Three electrons on a ring with a barrier

Three electrons (ħ = m = 1) move in the continuum on a ring of circumference 8, with −4 ≤ x ≤ 4, in the potential v(x) = χ[−0.5, 0.5], where χ is 1 on its interval and 0 elsewhere. They have the softened Coulomb repulsion w(r) = 1/√(r² + 0.0625) along the chord r = (8/π)|sin(πΔx/8)|. E is the lowest doublet without flux. What does a flux Φ of half a quantum do?

Bounds, including those on w and one-electron levels, are rounded outwards (lower ones down, upper ones up). Gaps come from the printed numbers.

The lowest one-electron levels are:
Φ | orbital | free wavenumber | energy to first order in v | certified at least
0 | 1 | 0 | 0 + 0.125 | 0.056
0 | 2, 3 | ±(1/4)π | 0.308 + 0.125 ± 0.113 | 0.319, 0.516
0 | 4, 5 | ±(1/2)π | 1.234 + 0.125 ± 0.080 | 1.273, 1.467
½ | 1, 2 | ±(1/8)π | 0.077 + 0.125 ± 0.122 | 0.079, 0.228
½ | 3, 4 | ±(3/8)π | 0.694 + 0.125 ± 0.098 | 0.717, 0.926
Dropping w gives E ≥ 2 × 0.056 + 0.319 = 0.431, and w ≥ w(8/π) ≥ 0.390 for each of three pairs raises that to 1.601.

A preliminary trial state gives E ≤ 2.46. Bazley's inequality w ≥ P[P(w + c)⁻¹P]⁻¹P − c holds for any projection P and shift c > 0. If P keeps the orbital products with energy under the cutoff 2.46 + 3c, all others stay at or above 2.46, and a finite matrix gives the bound. Projected singly, the pairs in the orbitals (1,1,2), even or odd under exchange, would trade means for harmonic means:
pair | number | ⟨w⟩ | 1/⟨1/(w + 0.1)⟩ − 0.1
(1,1) even | 1 | 1.051 | 0.689
(1,2) odd | 1.5 | 0.940 − 0.445 ≈ 0.495 | 0.465
(1,2) even | 0.5 | 0.940 + 0.445 ≈ 1.385 | 0.926
First order is about 0.431 + 1.051 + 1.5 × 0.495 + 0.5 × 1.385 ≈ 2.917. The cutoff 2.76 keeps 27 doublets and gives 2.397. The best trial state's main configurations in the first eight orbitals have these uncertified weights.
orbitals | energy | in that matrix's lowest state | in the best trial state
(1,1,2) | 2 × 0.056 + 0.319 = 0.431 | 0.7863 | 0.7177
(1,2,3) | 0.056 + 0.319 + 0.516 = 0.891 | 0.0843 | 0.0920
(2,3,3) | 0.319 + 2 × 0.516 = 1.351 | 0.0658 | 0.0865
(1,2,5) | 0.056 + 0.319 + 1.467 = 1.842 | 0.0212 | 0.0311
(1,3,4) | 0.056 + 0.516 + 1.273 = 1.845 | 0.0211 | 0.0304
(1,1,4) | 2 × 0.056 + 1.273 = 1.385 | 0.0150 | 0.0189
(2,3,5) | 0.319 + 0.516 + 1.467 = 2.302 | 0.0034 | 0.0055
all others | – | 0.0029 | 0.0179

Rayleigh–Ritz gives upper bounds, and gaps are relative to w's effect, 2.02.
c | cutoff | states | lower | upper | gap | time
0.1 | 2.76 | 27 | 2.397 | 2.493 | 4.8% | 30 ms
0.7 | 4.56 | 68 | 2.432 | 2.454 | 1.1% | 30 ms
2 | 8.46 | 191 | 2.4429 | 2.4499 | 0.35% | 50 ms
5 | 17.46 | 578 | 2.4468 | 2.4486 | 0.089% | 0.17 s
10 | 32.46 | 1470 | 2.44785 | 2.44822 | 0.018% | 1.3 s
At the fixed cutoff 17.46, c = 0.25 gives 2.4431, c = 2.5 gives 2.4459, c = 5 gives 2.4468 and c = 5.5 gives only the omitted states' 17.46 − 3 × 5.5 = 0.96. Altogether 2.44785 ≤ E ≤ 2.44822.

The same method encloses the other states.
state | bound without w | main orbitals and weight | lower | upper | minus E
lowest quartet at Φ = 0 | 0.891 | (1,2,3), 98% | 2.494819 | 2.494870 | [0.046599, 0.047020]
lowest doublet at Φ = ½ | 0.386 | (1,1,2), 72% | 2.39766 | 2.39801 | [−0.05056, −0.04984]
lowest quartet at Φ = ½ | 1.024 | (1,2,3), 98% | 2.621428 | 2.621473 | [0.173208, 0.173623]
The flux lowers the ground state by between 0.04984 and 0.05056. The ground state is a doublet at both fluxes.

Other repulsions give:
w | ground state at Φ = 0 | at Φ = ½ | shift
0.1/√(r² + 0.0625) | doublet [0.67460, 0.67481] | doublet [0.62949, 0.62970] | [−0.04532, −0.04490]
0.25/√(r² + 0.0625) | doublet [1.01409, 1.01484] | doublet [0.96879, 0.96951] | [−0.04605, −0.04458]
0.5/√(r² + 0.0625) | doublet [1.5308, 1.5323] | doublet [1.4842, 1.4857] | [−0.0481, −0.0451]
1.5/√(r² + 0.0625) | quartet [3.27538, 3.27555] | doublet [3.2302, 3.2316] | [−0.04535, −0.04378]